Zero-energy scattering off a soft barrier

(a) In three dimensions H = −∇² + V (ħ²/2m = 1), with V = 2/r for r < 1 and V = 0 beyond. The regular zero-energy solution with ℓ = 0 has the radial part 1 − a/r outside. Enclose a.
(b) The regular zero-energy solution with ℓ = 1 has the radial part r(1 − a/r³) outside. The rest is as in (a).

Bounds are rounded outwards (lower ones down, upper ones up). Gaps and percentages come from the rounded numbers as printed.

(a) Write that part as f. Then f + Kf = 1, where K takes each rⁿ in Vf to (n + 3 − rⁿ⁺²)/((n + 2)(n + 3)). K is positive for the product (f, g) = ∫Vfg r²dr, and a = (1, (1 + K)⁻¹1). The Born terms are mₖ = (1, Kᵏ1).

m₀ = (1, 1) = 1. As K ≥ 0, a ≤ 1.

K1 = 2 − r, so m₁ = (1, K1) = 2 − 2/3 = 4/3. Schwinger's a ≥ 2(1, g) − (g, (1 + K)g) with constant g gives a ≥ m₀²/(m₀ + m₁) = 1²/(7/3) = 3/7 > 0.4285714.

m₂ = (K1, K1) = 4 − 8/3 + 1/2 = 11/6. The same step on m₀ − a = (1, K(1 + K)⁻¹1) gives a ≤ m₀ − m₁²/(m₁ + m₂) = 1 − (4/3)²/(19/6) = 25/57 < 0.4385965.

K²1 = 3 − 2r + r²/3, so m₃ = (K1, K²1) = 6 − 14/3 + 4/3 − 2/15 = 38/15. With g spanned by 1 and K1, the matrix of 1 + K is M = [[7/3, 19/6], [19/6, 131/30]], and b = (m₀, m₁) gives a ≥ b·M⁻¹b = 3/7 + (−1/42)²/(29/420) = 38/87 > 0.4367816.

m₄ = (K²1, K²1) = 9 − 8 + 3 − 8/15 + 1/27 = 473/135. Now the matrix of K + K² is M = [[19/6, 131/30], [131/30, 163/27]], and b = (m₁, m₂) gives a ≤ m₀ − b·M⁻¹b = 1 − [32/57 + (−1/190)²/(401/25650)] = 1051/2406 < 0.4368247.

So 0.4367816 ≤ a ≤ 0.4368247, a gap of 0.0099% of a itself. Numerically (uncertified) a ≈ 0.43682138. On the same scale the lower bounds 0.4285714 and 0.4367816 miss it by 1.9% and 0.0091%, and the upper bounds 1.0000000, 0.4385965 and 0.4368247 by 129%, 0.41% and 0.00076%. The partial sums of the Born series Σ(−1)ᵏmₖ are 1.00, −0.333, 1.50, −1.03 and 2.47, and it diverges, since its terms have begun to grow.

(b) Write that part as rf. Then f + Kf = 1, where K takes each rⁿ in Vf to ((n + 5)/3 − rⁿ⁺²)/((n + 2)(n + 5)). K is positive for the product (f, g) = (1/3)∫Vfg r⁴dr, and a = (1, (1 + K)⁻¹1).

m₀ = (1, 1) = 1/6. As K ≥ 0, a ≤ 1/6 < 0.16666667.

K1 = 2/3 − r/2, so m₁ = (1, K1) = 1/9 − 1/15 = 2/45. Schwinger's a ≥ 2(1, g) − (g, (1 + K)g) with constant g gives a ≥ m₀²/(m₀ + m₁) = (1/6)²/(19/90) = 5/38 > 0.13157894.

m₂ = (K1, K1) = 2/27 − 4/45 + 1/36 = 7/540. The same step on m₀ − a = (1, K(1 + K)⁻¹1) gives a ≤ m₀ − m₁²/(m₁ + m₂) = 1/6 − (2/45)²/(31/540) = 41/310 < 0.13225807.

K²1 = 5/18 − r/3 + r²/10, so m₃ = (K1, K²1) = 5/162 − 13/270 + 7/270 − 1/210 = 11/2835. With g spanned by 1 and K1, the matrix of 1 + K is M = [[19/90, 31/540], [31/540, 191/11340]], and b = (m₀, m₁) gives a ≥ b·M⁻¹b = 5/38 + (−1/1140)²/(59/47880) = 39/295 > 0.13220338.

m₄ = (K²1, K²1) = 25/1944 − 2/81 + 1/54 − 2/315 + 1/1200 = 797/680400. Now the matrix of K + K² is M = [[31/540, 191/11340], [191/11340, 491/97200]], and b = (m₁, m₂) gives a ≤ m₀ − b·M⁻¹b = 1/6 − [16/465 + (−1/13020)²/(1801/16405200)] = 2381/18010 < 0.13220434.

So 0.13220338 ≤ a ≤ 0.13220434, a gap of 0.00073% of a itself. Numerically (uncertified) a ≈ 0.132204292. On the same scale the lower bounds 0.13157894 and 0.13220338 miss it by 0.47% and 0.00069%, and the upper bounds 0.16666667, 0.13225807 and 0.13220434 by 26%, 0.041% and under 0.0001%. The partial sums of the Born series Σ(−1)ᵏmₖ are 0.167, 0.122, 0.135, 0.131 and 0.132.